Testing the largest local energy for a quadratic-plus-quartic potential in three dimensions

(a) A particle in three dimensions has H = −∇² + V with V = 9r⁴ − 2r² (ħ²/2m = 1). E₀ is its lowest energy. The ground state has no node, so work among radial states. Here ∇²ψ = ψ″ + 2ψ′/r, with weight r². Let φ > 0 have −φ′/φ = W, where W = 4r² − 3r/2. Prove or refute the claim E₀ ≤ sup Hφ/φ.
(b) A particle in three dimensions has H = −∇² + V with V = 9r⁴ − 2r² (ħ²/2m = 1). E₀ is its lowest energy with angular momentum ℓ = 2. Writing ψ = r²Yf(r), with Y a spherical harmonic, makes f a radial function in 7 dimensions, with ∇²f = f″ + 6f′/r and weight r⁶. Let φ > 0 stand for f and have −φ′/φ = W, where W = 4r² + 4r. Prove or refute the claim E₀ ≤ sup Hφ/φ.
(c) A particle in three dimensions has H = −∇² + V with V = 9r⁴ − 2r² (ħ²/2m = 1). E₀ is its lowest energy with angular momentum ℓ = 3. Writing ψ = r³Yf(r), with Y a spherical harmonic, makes f a radial function in 9 dimensions, with ∇²f = f″ + 8f′/r and weight r⁸. Let φ > 0 stand for f and have −φ′/φ = W, where W = 4r² + 3r/2. Prove or refute the claim E₀ ≤ sup Hφ/φ.

Bounds are rounded outwards (lower ones down, upper ones up). Gaps and percentages come from the rounded numbers as printed.

(a) The local energy is U = Hφ/φ = V + div W − W², where div W = W′ + 2W/r. Here
  div W = 16r − 9/2 and W² = 16r⁴ − 12r³ + 9r²/4
  U = −7r⁴ + 12r³ − 17r²/4 + 16r − 9/2
  63/4 − U = 7r⁴ − 12r³ + 17r²/4 − 16r + 81/4 = (r − 4/3)²(7r² + 20r/3 + 1529/1764) + (3844/441)(r − 545/372)² ≥ 0
so sup U ≤ 63/4 = 15.75. As φ = e^(3r²/4 − 4r³/3) decays, its energy is an average of U, and the claim is true.

The other half of Barta's inequality, E₀ ≥ inf U, holds for any other W too, and needs no decay. With W = kr² + br + a, U = (9 − k²)r⁴ − 2bkr³ − (2ak + b² + 2)r² + (4k − 2ab)r + 3b − a² + 2a/r, and inf U is largest near a = 0.267, b = 1.07 and k = 2.23. For W = 11r²/5 + 28r/25 + 6/25,
  div W = 44r/5 + 84/25 + 12/(25r) and W² = 121r⁴/25 + 616r³/125 + 1444r²/625 + 336r/625 + 36/625
  U = 104r⁴/25 − 616r³/125 − 2694r²/625 + 5164r/625 + 2064/625 + 12/(25r)
  r(U − 103/15) = 104r⁵/25 − 616r⁴/125 − 2694r³/625 + 5164r²/625 − 6683r/1875 + 12/25 = (r − 1/3)²[(r − 9/10)²(104r/25 + 16/3) + 8r/375] + 716r²/16875 + 19r/3375 ≥ 0
so E₀ ≥ 103/15 > 6.866.

Upper bound. The state ψ = e^(−ar²/2) has ⟨rⁿ⁺²⟩/⟨rⁿ⟩ = (n + 3)/(2a), and kinetic energy 3a/2. So ⟨H⟩ = 3a/2 + 135/(4a²) − 3/a, which has a minimum near a = 3.37, and a = 7/2 gives E₀ ≤ 21/4 + 135/49 − 6/7 = 1401/196 < 7.148.

So 6.866 ≤ E₀ ≤ 7.148, a gap of 4.0% of the zero-point energy (7.12). Numerically (uncertified) E₀ ≈ 7.0100. On the same scale the lower bound misses it by 2.0%, and the upper bounds 15.750 and 7.148 by 123% and 1.9%.

(b) The local energy is U = Hφ/φ = V + div W − W², where div W = W′ + 6W/r. Here
  div W = 32r + 28 and W² = 16r⁴ + 32r³ + 16r²
  U = −7r⁴ − 32r³ − 18r² + 32r + 28
  36 − U = 7r⁴ + 32r³ + 18r² − 32r + 8 = (r − 1/2)²(7r² + 39r + 133/20) + (243/5)(r − 13/36)² ≥ 0
so sup U ≤ 36. As φ = e^(−4r³/3 − 2r²) decays, its energy is an average of U, and the claim is true.

With W = br² + a, U = (9 − b²)r⁴ − (2ab + 2)r² + 8br − a² + 6a/r, and inf U is largest near a = 1.15 and b = 2.93. For W = 35r²/12 + 7/6,
  div W = 70r/3 + 7/r and W² = 1225r⁴/144 + 245r²/36 + 49/36
  U = 71r⁴/144 − 317r²/36 + 70r/3 − 49/36 + 7/r
  r(U − 329/16) = 71r⁵/144 − 317r³/36 + 70r²/3 − 3157r/144 + 7 = (r − 7/8)²[(71/144)r(r − 2)² + (34849/12348)(r − 7/4)² + 85r/504 + 2015/4032] + 845r⁴/65856 + 18713r³/451584 ≥ 0
so E₀ ≥ 329/16 > 20.56.

Upper bound. The state f = e^(−ar²/2) has ⟨rⁿ⁺²⟩/⟨rⁿ⟩ = (n + 7)/(2a), and kinetic energy 7a/2. So ⟨H⟩ = 7a/2 + 567/(4a²) − 7/a, which has a minimum near a = 4.17, and a = 4 gives E₀ ≤ 14 + 567/64 − 7/4 = 1351/64 < 21.11.

So 20.56 ≤ E₀ ≤ 21.11, a gap of 2.6% of the height above the bottom of the well (21.0). Numerically (uncertified) E₀ ≈ 20.877. On the same scale the lower bound misses it by 1.5%, and the upper bounds 36.00 and 21.11 by 72% and 1.1%.

(c) The local energy is U = Hφ/φ = V + div W − W², where div W = W′ + 8W/r. Here
  div W = 40r + 27/2 and W² = 16r⁴ + 12r³ + 9r²/4
  U = −7r⁴ − 12r³ − 17r²/4 + 40r + 27/2
  271/8 − U = 7r⁴ + 12r³ + 17r²/4 − 40r + 163/8 = 7(r² + 6r/7 − 5/4)² + (465/28)(r − 70/93)² + 43/1488 ≥ 0
so sup U ≤ 271/8 < 33.88. As φ = e^(−4r³/3 − 3r²/4) decays, its energy is an average of U, and the claim is true.

With W = br² + a, U = (9 − b²)r⁴ − (2ab + 2)r² + 10br − a² + 8a/r, and inf U is largest near a = 1.34 and b = 2.94. For W = 117r²/40 + 11/8,
  div W = 117r/4 + 11/r and W² = 13689r⁴/1600 + 1287r²/160 + 121/64
  U = 711r⁴/1600 − 1607r²/160 + 117r/4 − 121/64 + 11/r
  r(U − 115/4) = 711r⁵/1600 − 1607r³/160 + 117r²/4 − 1961r/64 + 11 = (r − 1)²[(r − 2)²(711r/1600 + 2133/800) + 283r/1600 + 17/80] + (1/16)(r − 7/5)² ≥ 0
so E₀ ≥ 115/4 = 28.75.

Upper bound. Take f = χ = r e^(−5r²/2), so that f′/χ = 1/r − 5r. Averaging over the normalized χ², ⟨rⁿ⁺²⟩/⟨rⁿ⟩ = (n + 11)/10, so ⟨1/r²⟩ = 10/9, ⟨r²⟩ = 11/10 and ⟨r⁴⟩ = 143/100. Then
  kinetic = ⟨25r² − 10 + 1/r²⟩ = 55/2 − 10 + 10/9 = 335/18
  potential = ⟨9r⁴ − 2r²⟩ = 1287/100 − 11/5 = 1067/100
and E₀ ≤ 335/18 + 1067/100 = 26353/900 < 29.29.

So 28.75 ≤ E₀ ≤ 29.29, a gap of 1.9% of the height above the bottom of the well (29.1). Numerically (uncertified) E₀ ≈ 29.038. On the same scale the lower bound misses it by 0.99%, and the upper bounds 33.88 and 29.29 by 17% and 0.87%.